Two-sided bounds on the detachment energies of HSiC⁻

HSiC⁻ is linear, in the order H–Si–C along z. It has Si–H = 1.52 Å and Si–C = 1.69 Å. Ĥ is the Coulomb Hamiltonian of 10 electrons (12 more are frozen) in 9 orbitals: 5σ² 6σ² 7σ² 2π⁴ of Hartree–Fock (RHF) in aug-cc-pVDZ, and the 4 virtual combinations closest to the STO-3G space. Its rounded integrals define a finite-basis problem, not the continuum one. Energies are in eV, with totals counted from E(RHF) = −327.176 Eh. The Fock levels are 5σ −16.51 (59% on C), 6σ −11.21 (46% on H), 7σ −4.52 (74% on C), 2π −2.30 (55% on Si), 8σ 11.49 (43% on Si), 3π 12.21 (55% on C) and 9σ 26.96 (59% on Si). Percentages are uncertified weights of orbitals on atoms and, below, of vectors in excitations i → a of the RHF determinant (only the largest are listed).

ψ is the lowest of 1436 ¹A₁ states (in C₂v). Bound the vertical detachment energies I₁ ≤ I₂ ≤ …, counted within each symmetry, to ²B₂ and ²A₁ states of HSiC in the same orbitals, with trial spaces of up to n + 1 holes and n particles (1h, 2h1p, …) and sharp floors under higher levels. Bounds are rounded outwards. Widths are taken from the printed bounds; other table entries, intermediate steps and diagnostics use unrounded values.

As exceptions, the intervals for I + ε and comparisons between bounds come from the printed numbers. In the tables, the Ritz value θ₁ is an upper bound, and so is rounded up.

A converged Temple bound fixes ψ's energy at −3.2881. Counted from there, Ritz values θ_j are upper bounds on I_j. Let W be the Gram matrix of their residuals, with W₁₁ = σ₁². Let β_m be level m + 1, rounded down after an untimed diagonalization and proved by a Cholesky factorization, so that I_(m+1) ≥ β_m. If θ_m < β_m, the eigenvalues of the m×m matrix θ_j δ_jk − W_jk/√((β_m − θ_j)(β_m − θ_k)) are lower bounds on I₁ to I_m (Lehmann; Temple for m = 1).

²B₂ has 2200 states, beginning with 88% 2π hole, 84% 2π² → 3π, 93% 2π² → 3π and 71% 2π² → 3π, and β₁ = 7.34, β₂ = 8.46 and β₃ = 9.02. The bare 2π hole has θ = 2.303 + 3.288, and 9.6% of its variance is from 2h1p terms; its largest part is 18% 2π³ → 3π². At 4h3p, θ₁ = 2.667, θ₂ = 7.437, W₁₁ = 8.563, W₂₂ = 4.263 and |W₁₂| = 0.2112. Temple gives I₁ ≥ 2.667 − 8.563/(7.34 − 2.667) ≈ 0.83. For m = 2 the diagonal is 2.667 − 8.563/5.793 = 1.19 and 7.437 − 4.263/1.023 = 3.27, and the coupling 0.2112/√(5.793×1.023) = 0.0868, so I₁ ≥ 1.18 and I₂ ≥ 3.27.
space | size | ms | θ₁ | σ₁ | I₁ ≥ (m = 1) | I₁ ≥ (m = 2) | I₁ ≥ (m = 3) | I₂ without β₁
1h | 1 | 5 | 5.60 | 9.55 | −46.62 | – | – | –
2h1p | 26 | 14 | 5.14 | 9.09 | −32.39 | – | – | ≤ 9.24
3h2p | 200 | 17 | 2.77 | 3.54 | 0.02 | – | – | ≤ 8.85
4h3p | 725 | 77 | 2.67 | 2.93 | 0.83 | 1.18 | 1.31 | [3.27, 7.44]
5h4p | 1475 | 460 | 2.508 | 0.744 | 2.393 | 2.414 | 2.422 | [6.11, 7.38]
6h5p | 2000 | 1400 | 2.502 | 0.414 | 2.466 | 2.473 | 2.475 | [7.312, 7.349]
At 4h3p, m = 3 is 1.4 times as tight as Temple.

²A₁ has 2308 states, beginning with 78% 7σ hole, 70% 7σ 2π → 3π, 77% 2π² → 8σ and 58% 2π² → 8σ, and β₁ = 8.08, β₂ = 8.73 and β₃ = 8.87. The bare 7σ hole has θ = 4.519 + 3.288, and 34% of its variance is from 2h1p terms; its largest part is 25% 7σ 2π² → 3π². At 4h3p, Temple gives I₁ ≥ 3.223 − 3.019²/(8.08 − 3.223) ≈ 1.34.
space | size | ms | θ₁ | σ₁ | I₁ ≥ (m = 1) | I₁ ≥ (m = 2) | I₁ ≥ (m = 3)
1h | 3 | 15 | 7.81 | 11.5 | −480 | – | –
2h1p | 37 | 15 | 5.49 | 8.69 | −23.57 | – | –
3h2p | 229 | 20 | 3.65 | 5.08 | −2.17 | – | –
4h3p | 767 | 88 | 3.23 | 3.02 | 1.34 | −13.50 | −308
5h4p | 1541 | 800 | 3.08 | 1.42 | 2.67 | 2.60 | −2.47
6h5p | 2079 | 1600 | 3.049 | 0.571 | 2.983 | 2.990 | 2.992
At 4h3p, m = 3 is 160 times looser than Temple.

The best bounds, including those from β, compare with Koopmans' theorem (ε is the Fock level, as rounded) as follows, for the distinct tabulated levels enclosed to within 2 eV:
state | largest part | I | width/I | Koopmans' −ε | I + ε
1 ²B₂ | 88% 2π hole | [2.475, 2.502] | 1.1% | 2.30 | [0.175, 0.202]
1 ²A₁ | 78% 7σ hole | [2.992, 3.049] | 1.9% | 4.52 | [−1.528, −1.471]
2 ²B₂ | 84% 2π² → 3π | [7.34, 7.349] | 0.12% | – | –